Cutting planes from counting electrons and coupling spins: one Si=N bond and one unpaired electron of the radical CN=[SiH] with its C–N bond stretched to 3.35 Å

The radical CH₄NSi (SMILES CN=[SiH]), with its C–N bond stretched from 1.44 to 3.35 Å. Bond lengths in Å: N–Si 1.61. We keep 5 electrons in 5 localized ROHF/6-31G* orbitals of the doublet, and freeze the other 26. Filled in the mean field: 1 = σ(N–Si), 2 = π(N–Si). Half filled: 3 = sp(C). Empty: 4 = π*(N–Si), 5 = σ*(N–Si).

H = Σ h_pq E_pq + ½ Σ (pq|rs)(E_pq E_rs − δ_qr E_ps), where E_pq = a_p†a_q + b_p†b_q, and a and b annihilate up and down electrons. Our bounds are for this finite model, defined by these rounded integrals, with h_pq = h_qp, (pq|rs) = (qp|rs) = (rs|pq) and all others zero. All energies are in millihartree.
h11 = −2727, h22 = −2029, h33 = −1049, h44 = −1463, h55 = −1501, h13 = 7, h15 = −292, h24 = −324, h35 = 31
(11|11) = 709, (11|22) = 523, (11|33) = 156, (11|44) = 404, (11|55) = 534, (22|22) = 501, (22|33) = 160, (22|44) = 381, (22|55) = 431, (33|33) = 594, (33|44) = 134, (33|55) = 148, (44|44) = 371, (44|55) = 369, (55|55) = 453
(12|12) = 70, (14|14) = 20, (15|15) = 110, (24|24) = 107, (25|25) = 27, (35|35) = 1, (45|45) = 29
(11|13) = −2, (11|15) = 114, (11|24) = 97, (11|35) = −10, (22|13) = −2, (22|15) = 86, (22|24) = 118, (22|35) = −8, (33|13) = −3, (33|15) = 10, (33|24) = 22, (33|35) = 17, (44|13) = 1, (44|15) = 24, (44|24) = 25, (44|35) = −6, (55|15) = 73, (55|24) = 60, (55|35) = −8
(12|14) = 9, (12|23) = −1, (12|25) = 4, (12|34) = −2, (12|45) = 37, (13|15) = −3, (13|24) = −3, (14|23) = −1, (14|25) = 21, (14|45) = −2, (15|24) = 80, (15|35) = −1, (23|25) = −1, (24|35) = −1, (25|45) = −4, (34|45) = −2

How far can a lower bound on the energy E of the lowest doublet be raised by linear inequalities that can be derived by hand, with no new matrix conditions? The variational 2-RDM (two-electron reduced density matrix) lower bound, or bootstrap, is a semidefinite program. Its unknowns are the one- and two-body moments (expectation values), and it minimizes ⟨H⟩ under conditions that the true state meets. The moments that it finds, the minimizer, need not be those of any state. They can be taken real, and averaged over spin rotations and the changes of orbitals' signs that leave H unchanged. For an open shell, averaging over rotations makes the program smaller but the bound weaker. We start with the sum rules ⟨N⟩ = 5, ⟨E_pq N⟩ = 5⟨E_pq⟩ and ⟨S²⟩ = ¾, and with ⟨O†O⟩ ≥ 0 for every O that removes two electrons (the P condition), adds two (Q) or moves one (G). At each step we try several further conditions, and keep the cheapest that gains at least three quarters as much as the best.

For orbital 1, say, α1 = a1†a1, β1 = b1†b1, α1′ = 1 − α1, n1 = E11, m1 = 2 − n1, q1 = n1 − 1, S1 is its spin, and z1, s1 and d1 project on zero, single and double occupation. A configuration lists the number of electrons in each orbital. The upper bound comes from a trial state, here the lowest doublet eigenvector, at −6806.963. Its main configurations, with their weights rounded down, are 22100 94.8%, 20120 3.2%, 11111 0.87%, 21110 0.63%, 02102 0.26%, 20102 0.06%. Numbers are computed in floating point unless they are called proved. Proved bounds are rounded outwards. Unproved energies and gains can be off by 1 in their last digit, as we round them so that they add up. Working uses the printed numbers, an expectation value given without working uses the unrounded moments, and a 0 may be a small number rounded.

Step 1. P, Q and G give −6808.261, which leaves a gap of 1.298. We show a few of the moments, rounded, in units of 10⁻⁴. We mostly pick ones that differ a lot from the trial state's, or that a test below depends on.
moment | meaning | trial state | minimizer
d5 | σ*(N–Si) doubly occupied | 34 | 42
m1n5 | holes in σ(N–Si) times electrons in σ*(N–Si) | 202 | 236
S2·S5 | spin correlation of π(N–Si) and σ*(N–Si) | 22 | 27
S3·S4 | spin correlation of sp(C) and π*(N–Si) | 0 | 116
S3·S5 | spin correlation of sp(C) and σ*(N–Si) | 0 | −110
S4·S5 | spin correlation of π*(N–Si) and σ*(N–Si) | −40 | −56
E41E52 | electrons from σ(N–Si) to π*(N–Si) and from π(N–Si) to σ*(N–Si) | 84 | −64
Against the trial state, the minimizer changes the terms of H that move no electrons by +2.30. Among the others, it saves most on moving two electrons from σ(N–Si) and π(N–Si) to π*(N–Si) and σ*(N–Si) (−1.78), then a pair from σ(N–Si) to σ*(N–Si) (−0.88).

To find the numbered tests, we scan thousands of simple inequalities at the minimizer, and pick a few that it breaks, favouring short ones with a large estimated gain.

(1) The spin of σ*(N–Si) can't pair fully with σ(N–Si) and π*(N–Si) at once. They have spin j ≤ 1, and its product with a spin ½ is at least −(j + 1)/2. So S5·(S1 + S4) ≥ −s5.
⟨s5 + S1·S5 + S4·S5⟩ = 81 + (−51) + (−56) = −26, which is impossible. The trial state gives 1.2.

(2) X = α1′ + α2′ − α5 takes integer values, so X(X − 1) ≥ 0.
⟨½X(X − 1)⟩ = ⟨α5 + α1′α2′ − α1′α5 − α2′α5⟩ = 82 + 14 − 76 − 28 = −8, which is impossible. The trial state gives 0.

(3) The spin of π(N–Si) can couple to σ*(N–Si) only while that holds one electron, and S2·S5 is −¾ in a singlet and ¼ in a triplet. So S2·S5 ≤ ¼ s5.
⟨¼ s5 − S2·S5⟩ = ¼(81) − 27 = −6.75, which is impossible. The trial state gives 1.1.

A triangle inequality says that the probabilities of an occupation pattern on three spin orbitals and of its opposite have a nonnegative sum.
A condition's cost is its number of Lagrange multipliers: one for an equation or inequality, and r(r + 1)/2 for each spin block with r rows, which makes 1000 for P, Q and G. Its gain is the rise in the bound when we add it and solve again.
condition | cost | gain
(1) alone | 1 | 0.182
(2) alone | 1 | 0.233
(3) alone | 1 | 0.066
(1), (2) and (3) | 3 | 0.289
(2) for every choice of orbitals | 10 | 0.312
(3) for every choice of orbitals | 20 | 0.071
(1) for every choice of orbitals | 30 | 0.279
all triangle inequalities | 240 | 0.350
We keep (1), (2) and (3), and the gap falls to 1.009.

Step 2. The unit is now 10⁻⁵.
moment | meaning | trial state | minimizer
z1 | σ(N–Si) empty | 286 | 344
m2n4 | holes in π(N–Si) times electrons in π*(N–Si) | 14591 | 15662
q3n5 | excess electrons in sp(C) times electrons in σ*(N–Si) | 0 | −115
S2·S3 | spin correlation of π(N–Si) and sp(C) | 0 | 1313
E41E52 | electrons from σ(N–Si) to π*(N–Si) and from π(N–Si) to σ*(N–Si) | 839 | 239

(4) W = 8 S1·S5 + 5 S1·S2 vanishes unless σ(N–Si) has an unpaired electron. If only orbital 5 has one too, W ≥ −6, and if only 2 has, W ≥ −15/4. If both have, W is 13/4 in the quartet and −27/4 or ¼ in the doublets. So W ≥ −(27/4) s1.
⟨(27/4) s1 + 8 S1·S5 + 5 S1·S2⟩ = (27/4)(876) + 8(−509) + 5(−462) = −469, which is impossible. The trial state gives 147. Mixing in 469/616 ≈ 76% of the trial state would repair it, so alone it can close at most that much of the gap.

(5) X = α3 + β3 + α5 − 1 takes integer values, so X(X − 1) ≥ 0.
⟨½X(X − 1)⟩ = ⟨1 − α3 − β3 − α5 + α3β3 + α3α5 + β3α5⟩ = 100000 − 50009 − 50009 − 835 + 19 + 66 + 712 = −56, which is impossible. The trial state gives 0.5.

(6) X = m2 − n4, or 2 less the electrons in π(N–Si) and π*(N–Si), takes integer values, so X² ≥ X.
⟨X⟩ = ⟨m2 − n4⟩ = 8641 − 8516 = 125
⟨X²⟩ = ⟨m2 + n4 + 2 z2 + 2 d4 − 2 m2n4⟩ = 8641 + 8516 + 2(3550) + 2(3537) − 2(15662) = 7
⟨½X(X − 1)⟩ = ½(7) − ½(125) = −59, which is impossible. The trial state gives 81. So alone it can close at most 59/140 ≈ 42% of the gap.

condition | cost | gain
(4) alone | 1 | 0.029
(5) alone | 1 | 0.038
(6) alone | 1 | 0.030
(4), (5) and (6) | 3 | 0.080
(6) for every choice of orbitals | 10 | 0.030
(5) for every choice of orbitals | 20 | 0.050
(4) for every choice of orbitals | 60 | 0.034
all triangle inequalities | 240 | 0.088
We keep (4), (5) and (6), and the gap falls to 0.929.

Step 3.
moment | meaning | trial state | minimizer
m1q3 | holes in σ(N–Si) times excess electrons in sp(C) | 3 | −24
S2·S3 | spin correlation of π(N–Si) and sp(C) | 0 | 1307
S2·S5 | spin correlation of π(N–Si) and σ*(N–Si) | 217 | 228
S3·S5 | spin correlation of sp(C) and σ*(N–Si) | 0 | −1151
E51E42 | electrons from σ(N–Si) to σ*(N–Si) and from π(N–Si) to π*(N–Si) | −16194 | −16748

(7) Let T = S2 + S4, the spin of π(N–Si) and π*(N–Si), and R = S − T. They must couple to spin ½, so T·S = ½(S² + T² − R²) is 0 if T² = 0, and otherwise has these ranges: T² = ¾, −¼ to ¾; T² = 2, −½ to 1. So T² − T·S ≥ 0.
⟨T·R⟩ = ⟨S1·S2 + S2·S3 + S2·S5 + S1·S4 + S3·S4 + S4·S5⟩ = −409 + 1307 + 228 + 204 + (−14) + (−402) = 914
With T·S = T² + T·R, ⟨T² − T·S⟩ = ⟨−T·R⟩ = −914, which is impossible. The trial state gives 361. So alone it can close at most 914/1275 ≈ 72% of the gap.

(8) While σ*(N–Si) holds one electron, the other orbitals have spin 0 or 1, to make ½ in all. Then S5·S = ½(S² + S5² − (S − S5)²) is ¾ or −¼. So S5·S ≥ −¼ s5.
⟨S5·S⟩ = ⟨¾ s5 + S1·S5 + S2·S5 + S3·S5 + S4·S5⟩ = ¾(912) + (−511) + 228 + (−1151) + (−402) = −1152
⟨¼ s5 + S5·S⟩ = ¼(912) + (−1152) = −924, which is impossible. The trial state gives 228. So alone it can close at most 924/1152 ≈ 80% of the gap.

(9) An orbital that is empty or doubly occupied acts as a spin ½ (Anderson's pseudospin), which adding a pair flips. W = ¼[(n1 − 1)(n3 − 1) − (E13² + E31²)] is a product of the pseudospins of σ(N–Si) and sp(C). It is ¼ or −¾ if neither is singly occupied, and otherwise 0. So W ≤ ¼(1 − s3).
⟨¼(1 − s3) − W⟩ = ⟨¼ − ¼ q3 − ¼ s3 + ¼ m1q3 + ½ E31²⟩ = 25000 − ¼(10) − ¼(99978) + ¼(−24) + ½(−4) = −5, which is impossible. The trial state gives 0.5.

condition | cost | gain
(7) alone | 1 | 0.006
(8) alone | 1 | 0.010
(9) alone | 1 | 0.001
(7), (8) and (9) | 3 | 0.012
(8) for every choice of orbitals | 5 | 0.010
(7) for every choice of orbitals | 10 | 0.007
(9) for every choice of orbitals | 20 | 0.001
all triangle inequalities | 240 | 0.032
We keep all triangle inequalities, and the gap falls to 0.897.

In one more step we solve with 4 conditions, but the one that we would keep narrows the gap by under 1%. We stop without it.

Erdahl's T1 condition is ⟨O†O + OO†⟩ ≥ 0 for any sum O of products of three annihilators. The three-body terms cancel. T2 is like T1, but for products of a creator followed by two annihilators. T2′ extends T2 by letting each of its two squares add its own single annihilators, on any of the same orbitals, to O.
These three additions cost 246, and close 31% of the gap. Leaving out each addition in turn would lose 0.044, 0.024 and 0.032. For comparison, P, Q and G would leave 0.240 with all of T1 at a cost of 875, or 0.003 with all of T2′ at a cost of 10455. On top of all of T2′, our inequalities would add next to nothing.

For the member of the multiplet with Sz = S, which S₊ annihilates, instead of the average over rotations, P, Q and G alone would cost 2795 and leave an energy gap of 0.972.

For the conditions that we kept, the Lagrange multipliers write H as a constant plus terms with nonnegative expectation values (a sum-of-squares certificate, too long to print). Rounding them and the trial state, checking in exact arithmetic and rounding the result outwards proves −6807.860 ≤ E ≤ −6806.962.
Evaluating the certificate in the trial state shows where the remaining gap is, rounded so as to add up: 0.054 in P, 0.134 in Q, 0.618 in G, 0.020 in (1), (2) and (3), 0.060 in (4), (5) and (6) and 0.011 in all triangle inequalities.